Onsager's lower bound for Cu²²⁺

Cu²²⁺ (nitrogen-like copper) has 7 electrons and a fixed nucleus, with H = Σᵢ(−½∇ᵢ² − 29/rᵢ) + W (continuum, nonrelativistic, atomic units), where W sums 1/rᵢⱼ over 21 pairs. Bound its lowest energy E by replacing W with a one-electron potential.

Bounds are rounded outwards (lower ones down, upper ones up). Gaps and percentages come from the printed numbers.

The Hartree–Fock determinant 1s² 2s² 2p³ ⁴S° gives E ≤ −1245.3. Its repulsion, 116.2, is a spherical Hartree energy of 151.1 less X = 34.9 for exchange and self-interaction. Dropping W leaves hydrogenic shells with 2 and 5 electrons, so E ≥ −29²(2/2 + 5/8) ≥ −1366.7.

Smear each electron into a unit cloud ∝ exp(−|x − xᵢ|²/s²). By Newton's theorem two clouds repel by at most 1/rᵢⱼ, and the 7 clouds minus any screening charge σ have positive Coulomb energy, a square that we drop. If σ is a sum of Gaussians with charges q and radii a,

W ≥ Σᵢu(rᵢ) − D,  u(r) = Σq erf(r/√(a² + s²))/r − 1/(√(2π)s),  D = ΣΣqq′/√(π(a² + a′²)).

The electrons are now independent, so E is at least the sum of the 7 lowest levels of −½∇² − 29/r + u, less D. One Gaussian, with q = 6.67, a = 0.15 and s = 0.082, makes u = 6.67 erf(r/√0.029224)/r − 1/(0.082√(2π)) and D = 6.67²/(0.15√(2π)) ≤ 118.33. Sturm counts bound the levels from below, per electron: 1s² −383.00, 2s² −80.70, 2p³ −77.71, so E ≥ −1160.53 − 118.33 ≥ −1278.9.

Mean radii run from 0.053 to 0.23, so let each electron take, at each r, the allowed s that makes u largest. Each row refits the parameters (the first four rows start from the later ones), and its gap is measured from −1245.3.

Gaussians in σ | total charge | allowed widths | E ≥ | gap | gap/X | seconds
1 | 6.67 | 0.082 | −1278.9 | 33.6 | 0.963 | 0.9
3 | 7.01 | 0.079 | −1278.3 | 33.0 | 0.946 | 0.4
3 | 7 | 0.052, 0.11 | −1273.4 | 28.1 | 0.805 | 0.5
3 | 6.99 | 0.047, 0.083, 0.14 | −1272.2 | 26.9 | 0.771 | 0.5
1 | 6.35 | all | −1274.0 | 28.7 | 0.822 | 0.3
2 | 6.9 | all | −1271.0 | 25.7 | 0.736 | 0.4
3 | 6.99 | all | −1270.9 | 25.6 | 0.734 | 1

Of the first row's gap, more Gaussians alone remove 1.8%, free widths alone 15%, and both 24%.

With the single width 0.079, (q, a) = (1.18, 0.082), (2.51, 0.14), (3.32, 0.22) gives D ≤ 120.21 and, per electron, the lower bounds 1s² −382.20, 2s² −80.50, 2p³ −77.54, so E ≥ −1158.02 − 120.21 ≥ −1278.3.

The last row's (q, a) = (1.51, 0.052), (2.43, 0.13), (3.05, 0.25) gives D ≤ 130.06 (the unrounded sum of self-energies near 17.5, 18.1, 14.8 and cross terms near 29.6, 20.4, 29.7). At a few radii, with one term for each Gaussian and the smeared electron's self-energy last, adding the terms as rounded:

r | best s | u(r) | screened charge 29 − ru
0.05 | 0.046 | 20.9 + 19.0 + 13.4 − 8.7 = 44.6 | 26.8
0.1 | 0.065 | 13.8 + 16.3 + 12.7 − 6.1 = 36.7 | 25.3
0.2 | 0.11 | 7.4 + 11.0 + 10.7 − 3.6 = 25.5 | 23.9
0.5 | 0.27 | 2.99 + 4.77 + 5.77 − 1.48 = 12.05 | 23.0

Its lowest levels, beside those of the bare nucleus:

subshell | electrons | −29²/2n² | level ≥ | running sum
1s | 2 | −421 | −376.38 | −752.76
2s | 2 | −105 | −79.36 | −911.48
2p | 3 | −105 | −76.45 | −1140.83

So E ≥ −1140.83 − 130.06 ≥ −1270.9, and the gap of 25.6 is 2.1% of the upper bound's size and 22% of the repulsion. Deleting each Gaussian in turn, without refitting, costs 14, 18 and 15.

Evaluating each step in the determinant splits the gap (uncertified):

source | first row | last row
smearing | 19.51 | 12.70
square: clouds about their mean | 13.01 | 12.59
square: that mean minus σ | 0.63 | 0.01
the rest: orbital relaxation, mesh and rounding | 0.45 | 0.30

The hole energy, u minus the potential of σ, stands in for exchange. Per electron:

orbital | ⟨r⟩ | s there | exchange | hole energy | ratio
1s | 0.053 | 0.047 | −9.48 | −13.8 | 1.5
2s | 0.23 | 0.12 | −2.87 | −5.42 | 1.9
2p | 0.19 | 0.11 | −3.41 | −6.20 | 1.8

Summed over the determinant's electrons, hole energies overshoot exchange by 8.6 and 13 in shells n = 1 and 2. The gap is 34% of the 2p orbital's binding energy, 75.4.